H beside a point charge of −0.25 at a separation of 10, lowest π state: finding a lower bound with a short, complete proof

An electron moves around two fixed point charges on the z axis: A, of charge 1, at z = −5, and B, of charge −0.25, at z = 5. Its distances are a from A and b from B. E is the lowest level with angular momentum 1 about the z axis. In atomic units, without the constant Coulomb energy between A and B,
  H = −∇²/2 + V, with V = 1/(4b) − 1/a.
A large variational calculation gives E ≈ −0.101811 (computed), and the continuum for this symmetry starts at 0. The task is to prove a lower bound without a basis set, and to find an upper bound.

Use the prolate spheroidal coordinates λ = (a + b)/10 and μ = (a − b)/10, and let p = λ² − μ², so that λ ≥ 1, −1 ≤ μ ≤ 1 and V = μ/(4p) − 3λ/(20p). The lowest state is unique and has no nodes beyond those that its symmetry forces, so it is χ times a function of λ and μ, where χ = x + iy. As ∇²χ = 0, ∇²(χf) = χΔf, where Δf = ∇²f + 2∇χ·∇f/χ. Then
  |∇λ|² = (λ² − 1)/(25p), |∇μ|² = (1 − μ²)/(25p), ∇λ·∇μ = 0, Δλ = 4λ/(25p), Δμ = −4μ/(25p).

The local energy of φ = χ exp(−S) is
  W = Hφ/φ = V + ΔS/2 − |∇S|²/2.
For any state ψ of this form, integration by parts gives ⟨ψ|H − W|ψ⟩ = ∫|∇ψ − ψ∇φ/φ|²/2 ≥ 0, so E ≥ inf W (Barta's inequality). Here S must be finite inside the region. It may have cusps, but no kink across a surface, which would add a delta function to W. To be checked by hand, the proof must be short, so allow at most 25 terms in the numerator of W minus a constant, as one fraction in λ and μ. Limits are for ε → 0⁺. Proved bounds are rounded outwards, the window comes from the printed bounds, and its percentage is rounded up.

A beam search adds simple terms to S one at a time, within that limit, with constants sized from the variational calculation. At each step it keeps up to three forms of S, judged by their gap to the computed E and the length of the numerator, and in all it tries about 120. The steps below retrace the winning form, and show in hindsight that all but the last fall short of the final bound. Each new term is compared with others that are picked afterwards, from those that do clearly worse, or from the best few of those that are too long for the search.

Start with S = αλ + βμ, for which
  W = −α²(λ² − 1)/(50p) − β²(1 − μ²)/(50p) + (8α − 15)λ/(100p) + (25 − 8β)μ/(100p).
A search over simple configurations finds a few that bound inf W from above.
  At λ = 1, μ = ε − 1 (at A), εW tends to C₁ = α/25 + β/25 − 1/5, which must not be negative.
  At λ = 1, μ = −0.5 (between A and B, 2.5 from A), W is W₁ = −β²/50 + 8α/75 + 4β/75 − 11/30.
  At λ = 1/ε + 1, μ = 0 (far away, in the midplane), W tends to W₂ = −α²/50.
So inf W ≤ W₁/3 + 2W₂/3 + C₁/2 = −α²/75 − β²/150 + α/18 + 17β/450 − 2/9 = −133/1200 − (12α − 25)²/10800 − (6β − 17)²/5400. Whatever the coefficients, that is at most −0.1108.

Some candidates for a term γf, with all the coefficients optimized (computed):
  f | terms in the numerator | best γ | inf W
  μ⁵ | 11 | −0.0080 | −0.1130
  ln(1 + λ) | 8 | 0.38 | −0.1028
  1/λ | 9 | −0.26 | −0.1044
The winning form has f = ln(1 + λ), for which Δf = (4λ/(1 + λ) − (λ² − 1)/(1 + λ)²)/(25p), so that S = αλ + βμ + γ ln(1 + λ) and
  W = −β²(1 − μ²)/(50p) + (8α − 15)λ/(100p) + (25 − 8β)μ/(100p) + 2γλ/(25p(1 + λ)) − γ(λ² − 1)/(50p(1 + λ)²) − (α + γ/(1 + λ))²(λ² − 1)/(50p).
A search over simple configurations finds a few that bound inf W from above.
  At λ = 1.5, μ = −0.75 (3.8 from A), W is W₁ = −2α²/135 − 8αγ/675 − 7β²/1350 − 8γ²/3375 + 16α/225 + 8β/225 + 88γ/3375 − 11/45.
  At λ = 1, μ = −2/3 (between A and B, 1.7 from A), W is W₂ = −β²/50 + 18α/125 + 12β/125 + 9γ/125 − 57/100.
  At λ = 2, μ = −0.5 (7.5 from A), W is W₃ = −2α²/125 − 4αγ/375 − β²/250 − 2γ²/1125 + 16α/375 + 4β/375 + 14γ/1125 − 17/150.
So inf W ≤ 7W₁/12 + W₂/12 + W₃/3 = −283α²/20250 − 106αγ/10125 − 61β²/10125 − 4γ²/2025 + 457α/6750 + 109β/3375 + 1027γ/40500 − 2461/10800, which is concave. Whatever the coefficients, that is at most −0.10258.

Some candidates for a term δf, with all the coefficients optimized (computed):
  f | terms in the numerator | best δ | inf W
  μ³ | 14 | −0.025 | −0.10223
  λ² | 10 | no gain (meaning under about 1% of what is left to gain)
  μ⁶ | 20 | 0.0071 | −0.10254
  μ²/(3 + λ) | 29 | 0.21 | −0.10233
  ln(2 − μ) | 16 | −1.1 | −0.10186
The winning form has f = ln(2 − μ), for which Δf = (4μ/(2 − μ) − (1 − μ²)/(2 − μ)²)/(25p), so that S = αλ + βμ + γ ln(1 + λ) + δ ln(2 − μ).
The optimum has α ≈ 2.25, β ≈ 2.19, γ ≈ 0.372 and δ ≈ −1.13. To leave room to round the coefficients, aim for E ≥ −0.101865. No short proof of that is found, so settle for E ≥ −0.10188.

Round the coefficients to fractions one at a time, optimizing the rest again. Repeat with larger denominators, and keep the shortest proof found. With S = 2.25λ + 2.19μ + 0.372 ln(1 + λ) − 1.124 ln(2 − μ),
  p(V + 0.10188) = 0.10188λ² − 0.15λ + 0.25μ − 0.10188μ²
  pΔS/2 = 0.18λ + 0.02976λ/(1 + λ) − 0.00744(λ² − 1)/(1 + λ)² − 0.1752μ − 0.08992μ/(2 − μ) + 0.02248(1 − μ²)/(2 − μ)²
  p|∇S|²/2 = 0.02(2.25 + 0.372/(1 + λ))²(λ² − 1) + 0.02(1 − μ²)(2.19 + 1.124/(2 − μ))²
The variables separate, as p(W + 0.10188) = F + G with
  F = 0.03λ + 0.10188λ² + 0.02976λ/(1 + λ) − 0.00744(λ² − 1)/(1 + λ)² − 0.02(2.25 + 0.372/(1 + λ))²(λ² − 1)
  G = 0.0748μ − 0.10188μ² − 0.08992μ/(2 − μ) + 0.02248(1 − μ²)/(2 − μ)² − 0.02(1 − μ²)(2.19 + 1.124/(2 − μ))²
Numerically, F is lowest near λ = 1.85, at 0.146722, and G near μ = −1.00, at −0.146707. As p > 0, it is enough to prove F ≥ 0.14671 and G ≥ −0.14671.
Clearing the denominators of F,
  N = 12500000(1 + λ)(F − 0.14671) = −22154 + 51154λ − 35625λ² + 7875λ³
Put λ = 1 + w, with w ≥ 0. Then
  N = 1250 + 3529w − 12000w² + 7875w³
Rounding each coefficient down gives N ≥ 100Q, where
  Q = 12 + 35w − 120w² + 78w³
    Its terms come closest to cancelling near w = 0.89, so try simple squares, including some that are small there, and choose among them by linear programming:
    = 13w(5 − 6w)²/6 + 10(1 − w)² + 2 + 5w/6
Clearing the denominators of G,
  M = 12500000(0.14671 + G)(2 − μ)² = 42996 + 183380μ + 217354μ² + 2120μ³ − 74475μ⁴
Put μ = 1 − 2v, with 0 ≤ v ≤ 1. Then
  M = 371375 − 653096v − 892544v² + 2366240v³ − 1191600v⁴ = 500(1 − v²)(3 − 4v)²(82 + 27v) + 70(3 − 5v²)² + 4(1 − v)⁴(410 + 53943v) + 2(1 − v²)²(49 + 83v) + 7 + 26v + 62v⁵
In the final forms, every term is a product of squares and of factors that are nonnegative in the allowed ranges, so W ≥ −0.10188 everywhere, and E ≥ −0.10188.

For an upper bound, try ψ = χP exp(−S), with S = αλ and P a polynomial. With the parameters optimized (computed), a constant polynomial gives −0.0502951. Add up to three more terms, one at a time, for as long as each closes at least 5% of the gap to the computed E and leaves the working short.
For the first of them, 10 candidates are tried. The best, and a few of those that do clearly worse, would give:
  λ²: −0.0503049
  μ²: −0.0504879
  μ: −0.0825947
  λ³: −0.0503035
Keep μ.
The other nine are tried for the next term, and are listed in the same way:
  μ²: −0.0972105
  λ³: −0.0825949
  μ³: −0.0827446
Keep μ².
The other eight are tried for the next term, and are listed in the same way:
  λμ: −0.0972105
  λ: −0.0972105
  μ³: −0.1011692
Keep μ³.

Take S = 7λ/3 and P = 2 − 6μ + 11μ² − 8μ³. By the variational principle E ≤ ⟨WP² + |∇P|²/2⟩/⟨P²⟩, where ⟨X⟩ is the mean of X with weight |χ|² exp(−2S). Here
  W = V + ΔS/2 − |∇S|²/2 = (98 + 33λ + 225μ − 98λ²)/(900p)
  P² = 4 − 24μ + 80μ² − 164μ³ + 217μ⁴ − 176μ⁵ + 64μ⁶
  |∇P|²/2 = 2(9 − 66μ + 184μ² − 198μ³ − 49μ⁴ + 264μ⁵ − 144μ⁶)/(25p)
The volume element times |χ|² is proportional to (1 − μ²)(λ² − 1)(λ² − μ²), with μ from −1 to 1 and λ from 1 to ∞. Every integrand is then a polynomial times exp(−kλ), and the integrals Aₙ of λⁿ exp(−kλ) obey Aₙ = A₀ + nAₙ₋₁/k.
With the exact means, ⟨P²⟩ ≈ 36.007904 and ⟨WP² + |∇P|²/2⟩ ≈ −3.6417930, which proves E ≤ −0.1011387.

Together, −0.10188 ≤ E ≤ −0.1011387, a window of 0.0007413. The continuum for this symmetry starts at 0, so the state is bound, and the window is at most 0.74% of its binding energy.